The π population of C2 in 3-fluoroaniline from energy bounds alone

3-Fluoroaniline, C₆H₆FN, is the planar ring C(NH₂)–CH–C(F)–CH–CH–CH, numbered 1 to 6 in that order, with N7 on C1 and F8 on C3. The ring atoms lie on a circle in the yz plane, with z pointing from its centre to C1 and numbers increasing from +z towards +y, and outside bonds are radial (120° angles within substituents). It has C1–C2 = 1.41, C2–C3 = 1.39, C3–C4 = 1.39, C4–C5 = 1.40, C5–C6 = 1.39, C6–C1 = 1.41, C1–N7 = 1.38, C3–F8 = 1.34, N–H = 1.01 and C–H = 1.09 Å. Ĥ is the Coulomb Hamiltonian of 10 π electrons (48 more are frozen) in 8 orbitals: π₁² π₂² π₃² π₄² π₅² of Hartree–Fock (RHF) in cc-pVDZ, and the 3 virtual π combinations closest to the STO-3G space. Its rounded integrals define a finite-basis problem, not the continuum one. Energies are in mEh, with totals counted from E(RHF) = −384.611 Eh. The Fock levels are π₁ −686 (85% on F8), π₂ −536 (31% on N7), π₃ −445 (39% on N7), π₄ −339 (32% on C2), π₅ −291 (30% on C4), π₆ 236 (30% on C5), π₇ 252 (36% on C1) and π₈ 466 (19% on C1). Percentages are uncertified weights of orbitals on atoms and, below, of vectors in excitations i → a of the RHF determinant (only the largest are listed).

ψ is the lowest of 1176 ¹A′ states (in Cs), and A is the π population of C2, the number of electrons in its atomic orbital. Operators are projected on these states. Atomic orbitals are the valence STO-3G functions, projected on the active orbitals and Löwdin-orthogonalized. Enclose ⟨A⟩ in ψ from the concavity of the lowest energy of Ĥ + λA, using a sharp floor under the second level and these trial states, found anew at each λ in fixed orbitals: Ritz vectors in the Hartree–Fock determinant's Krylov spaces. Bounds are rounded outwards. Widths are taken from the printed bounds; other table entries, intermediate steps and diagnostics use unrounded values.

As exceptions, the worked example's bounds on ⟨A⟩, its δ, each λ* and ratios quoted in the text come from the printed numbers. The Ritz bound U is rounded up, and Temple's L down.

Shell by shell, RHF gives 2×0.0115 (π₁) + 2×0.1119 (π₂) + 2×0.0278 (π₃) + 2×0.3168 (π₄) + 2×0.1135 (π₅) ≈ 1.163. A's spectrum lies between A₋ = 0 and A₊ = 2. With ψ as a trial state, the lowest ¹A′ level of Ĥ + λ(A − 1.16) obeys E₀(λ) ≤ E₀(0) + λ(⟨A⟩ − 1.16). So ⟨A⟩ is enclosed by a Ritz bound U ≥ E₀(0) and Temple's L = E − σ²/(β − E) ≤ E₀(±λ), where E and σ are a trial state's mean energy and spread. β is the second level (at λ = 0, 49% π₅ → π₆) rounded down, and is proved by an untimed Cholesky factorization after lifting the lowest state. λ is in mEh.

Krylov 4 (4 functions) has U = −62.85. At λ = 50, L = −66.199 − 31.273²/(170 + 66.199) ≈ −70.34, so ⟨A⟩ ≥ 1.16 + (−70.34 + 62.85)/50 ≈ 1.01. At λ = −50, L = −63.359 − 25.983²/(176 + 63.359) ≈ −66.18, so ⟨A⟩ ≤ 1.16 + (−62.85 + 66.18)/50 ≈ 1.23.
λ | E | σ | β | L | ⟨A⟩
−200 | −87.30 | 30.9 | 152 | −91.30 | ≤ 1.31
−100 | −67.67 | 25.3 | 172 | −70.34 | ≤ 1.24
−50 | −63.36 | 26.0 | 176 | −66.18 | ≤ 1.23
−20 | −62.59 | 27.2 | 176 | −65.70 | ≤ 1.31
−10 | −62.64 | 27.7 | 175 | −65.89 | ≤ 1.47
0 | −62.85 | 28.3 | 175 | −66.22 | –
10 | −63.21 | 28.8 | 174 | −66.72 | ≥ 0.77
20 | −63.73 | 29.4 | 173 | −67.39 | ≥ 0.93
50 | −66.20 | 31.3 | 170 | −70.34 | ≥ 1.01
100 | −73.42 | 34.6 | 162 | −78.50 | ≥ 1.00
200 | −99.45 | 43.1 | 136 | −107.35 | ≥ 0.93

Summed over excited states, the uncertified curvature −E₀″(0) is χ = 2×0.204²/341 (72% π₅ → π₇) + 2×0.188²/404 (67% π₄ → π₆) + 2×0.228²/418 (29% π₄ → π₇) + 2×0.283²/549 (38% π₂ → π₆) + … ≈ 0.00157. If the uncertainty δ = U − L(0) = 3.37 and χ stayed constant, ±λ would give a width of 2δ/λ + χλ, which is least, 0.21, at λ* = √(6.74/0.00157) ≈ 66. Of the actual 0.22, rounding aside, about 52% comes from the errors of L, 36% from curvature and the rest from the error of U. Upper bounds E cannot replace L: doing so at λ = ±2 would claim [1.1302, 1.1332], and miss the true 1.1287.

For each trial space, trying round λ in a range set by λ*, the excitation gap and A's spread, and with the width in units of 0.0344, the distance from RHF's 1.1631 to the uncertified true 1.1287:
trial | dimension | ms each | δ | λ* | best λ tried | lower | upper | width
RHF | 1 | <0.1 | 290 | 610 | ±200 | A₋ | A₊ | 58
Krylov 2 | 2 | 2 | 41 | 230 | ±200 | 0.59 | 1.57 | 28
Krylov 4 | 4 | 4 | 3.4 | 66 | ±50 | 1.01 | 1.23 | 6.4
Krylov 6 | 6 | 6 | 0.31 | 20 | ±20 | 1.096 | 1.159 | 1.8
Krylov 8 | 8 | 7 | 0.080 | 10 | ±10 | 1.112 | 1.145 | 0.96
Krylov 12 | 12 | 14 | 0.00089 | 1.1 | ±1 | 1.1270 | 1.1305 | 0.10

From Krylov 4 to Krylov 12, δ shrinks 3800-fold and the width 63-fold. The RHF value, 1.16311, is first excluded by Krylov 6, and Krylov 12 proves that correlation in this space lowers ⟨A⟩ by 0.0326 to 0.0362. Of the uncertified shift, −0.0344, changes of occupation (chiefly π₄ −0.071, π₅ −0.061, π₆ +0.075, π₇ +0.070 and π₈ +0.030) supply −0.0073. The other −0.0271 is off-diagonal, A_pq times the density matrix, with its largest terms from π₄–π₆ (2×0.276×(−0.0296) ≈ −0.016), π₅–π₇ (2×0.0567×(−0.0337) ≈ −0.0038) and π₂–π₅ (2×0.113×(−0.0120) ≈ −0.0027).